16 quantum particles joined as a prism on a ring of eight: bounds from springs

16 distinguishable particles of mass 1, except that number 16 has mass 10, move in the one-dimensional continuum at zero total momentum. They are bonded along 1–2, 1–8, 1–9, 2–3, 2–10, 3–4, 3–11, 4–5, 4–12, 5–6, 5–13, 6–7, 6–14, 7–8, 7–15, 8–16, 9–10, 9–16, 10–11, 11–12, 12–13, 13–14, 14–15, 15–16, and H = Σpᵢ²/2mᵢ + Σ_bonds v(r), with ħ = 1. Bound the ground-state energy E for v = √r and v = r.

Bounds are rounded outwards (lower ones down, upper ones up), and the constants in their formulas in the safe direction. Percentages come from the printed numbers.

If the kinetic energy is at least Σap², with each p conjugate to its bond, then E is at least the sum of the lowest levels e(a) of ap² + v. The naive split divides each particle's 1/2m equally among its bonds. Any springs kr²/2 on the bonds give a split that wastes nothing: if their ground state has ⟨r²⟩ = (1/2)D on a bond, then a = kD²/2 and p = Σₗ⟨rₗ·r⟩pₗ/⟨r²⟩ (optimized Hall–Post). In the tables D, a and e are rounded down in turn, and sums count each bond of a row. For k = 1 the normal modes' z = ω² are 0.259, 0.586, 1.05, 2, 2, 2.31, 2.59, 3.02, 3.41, 3.71, 4, 4, 5.07, 5.41, 5.89, so Σω = ΣD ≈ 24.77.
bonds | naive a | D | a
1–2, 6–7 | 1/6 + 1/6 = 1/3 | 1.08118 | 0.58447
1–8, 7–8 | 1/6 + 1/6 = 1/3 | 1.07818 | 0.58123
1–9, 7–15 | 1/6 + 1/6 = 1/3 | 1.04995 | 0.55119
2–3, 5–6 | 1/6 + 1/6 = 1/3 | 1.08346 | 0.58694
2–10, 6–14 | 1/6 + 1/6 = 1/3 | 1.05447 | 0.55595
3–4, 4–5 | 1/6 + 1/6 = 1/3 | 1.08433 | 0.58788
3–11, 5–13 | 1/6 + 1/6 = 1/3 | 1.05464 | 0.55613
4–12 | 1/6 + 1/6 = 1/3 | 1.05465 | 0.55614
8–16 | 1/6 + 1/60 = 11/60 | 0.73908 | 0.27311
9–10, 14–15 | 1/6 + 1/6 = 1/3 | 1.07264 | 0.57527
9–16, 15–16 | 1/6 + 1/60 = 11/60 | 0.76246 | 0.29067
10–11, 13–14 | 1/6 + 1/6 = 1/3 | 1.08277 | 0.58619
11–12, 12–13 | 1/6 + 1/6 = 1/3 | 1.08429 | 0.58784

For v = √r, scaling gives e(a) ≥ 1.05961 a^(1/5). The best springs obey k ∝ 1/D^(3/4), solved by iteration (0.3 s) and rounded.
bond | naive e | e at k = 1 | tuned k | D | a | e
1–2 (×2) | 0.850 | 0.95169 | 0.69 | 1.29430 | 0.57794 | 0.94956
1–8 (×2) | 0.850 | 0.95063 | 0.71 | 1.24820 | 0.55309 | 0.94125
1–9 (×2) | 0.850 | 0.94060 | 0.72 | 1.21636 | 0.53263 | 0.93418
2–3 (×2) | 0.850 | 0.95249 | 0.69 | 1.30139 | 0.58429 | 0.95163
2–10 (×2) | 0.850 | 0.94222 | 0.7 | 1.26112 | 0.55664 | 0.94245
3–4 (×2) | 0.850 | 0.95280 | 0.69 | 1.30274 | 0.58551 | 0.95203
3–11 (×2) | 0.850 | 0.94228 | 0.7 | 1.26383 | 0.55904 | 0.94326
4–12 | 0.850 | 0.94228 | 0.7 | 1.26396 | 0.55915 | 0.94330
8–16 | 0.754 | 0.81736 | 1 | 0.78841 | 0.31079 | 0.83876
9–10 (×2) | 0.850 | 0.94868 | 0.7 | 1.26052 | 0.55611 | 0.94227
9–16 (×2) | 0.754 | 0.82761 | 0.98 | 0.81487 | 0.32536 | 0.84648
10–11 (×2) | 0.850 | 0.95225 | 0.69 | 1.29835 | 0.58157 | 0.95075
11–12 (×2) | 0.850 | 0.95279 | 0.69 | 1.30233 | 0.58514 | 0.95191
Summing over bonds gives E ≥ 20.112 (naive), 22.38772 (k = 1) and 22.39360 (tuned k). Parabolas α + 1.01 kr²/2 that touch v lie above it, so envelope theory gives Σα + (1/2)Σω ≤ 15.834 + 10.532 × √1.01, and E ≤ 26.419. A Gaussian with variances sD has ⟨H⟩ ≤ 2.6329/s + 20.682 s^(1/4), so E ≤ 22.589 at s = 0.583. Write it as exp(−ρ²/4s). Any function of this hyperradius ρ sees at most −0.70211∇² + 10.643 √ρ in 15 dimensions, the operator that reproduces those terms, so E ≤ 22.564.
Thus 22.39360 ≤ E ≤ 22.564. Relative to the best upper bound, the three splits fall short by 11%, 0.78% and 0.76%, and the envelope misses by 17%. Tuning the springs closes 3% of the gap left at k = 1.

For v = r, scaling gives e(a) ≥ 1.01879 a^(1/3). The best springs obey k ∝ 1/√D, solved by iteration (0.3 s) and rounded.
bond | naive e | e at k = 1 | tuned k | D | a | e
1–2 (×2) | 0.706 | 0.85180 | 0.8 | 1.20472 | 0.58054 | 0.84988
1–8 (×2) | 0.706 | 0.85022 | 0.81 | 1.18000 | 0.56392 | 0.84169
1–9 (×2) | 0.706 | 0.83531 | 0.82 | 1.14835 | 0.54067 | 0.82996
2–3 (×2) | 0.706 | 0.85300 | 0.8 | 1.20933 | 0.58499 | 0.85205
2–10 (×2) | 0.706 | 0.83771 | 0.81 | 1.17282 | 0.55708 | 0.83828
3–4 (×2) | 0.706 | 0.85345 | 0.8 | 1.21045 | 0.58607 | 0.85257
3–11 (×2) | 0.706 | 0.83780 | 0.81 | 1.17450 | 0.55867 | 0.83907
4–12 | 0.706 | 0.83781 | 0.81 | 1.17458 | 0.55875 | 0.83911
8–16 | 0.578 | 0.66099 | 1 | 0.76977 | 0.29627 | 0.67917
9–10 (×2) | 0.706 | 0.84730 | 0.81 | 1.18124 | 0.56510 | 0.84228
9–16 (×2) | 0.578 | 0.67486 | 0.98 | 0.79613 | 0.31057 | 0.68992
10–11 (×2) | 0.706 | 0.85263 | 0.8 | 1.20719 | 0.58292 | 0.85104
11–12 (×2) | 0.706 | 0.85343 | 0.8 | 1.21019 | 0.58582 | 0.85245
Summing over bonds gives E ≥ 16.560 (naive), 19.79382 (k = 1) and 19.79666 (tuned k). Parabolas α + 1.89 kr²/2 that touch v lie above it, so envelope theory gives Σα + (1/2)Σω ≤ 7.697 + 11.230 × √1.89, and E ≤ 23.136. A Gaussian with variances sD has ⟨H⟩ ≤ 2.8075/s + 20.395 √s, so E ≤ 19.902 at s = 0.423. Functions of its hyperradius see at most −0.74867∇² + 5.3545 ρ in 15 dimensions, so E ≤ 19.888.
Thus 19.79666 ≤ E ≤ 19.888. Relative to the best upper bound, the three splits fall short by 17%, 0.47% and 0.46%, and the envelope misses by 16%. Tuning the springs closes 3% of the gap left at k = 1.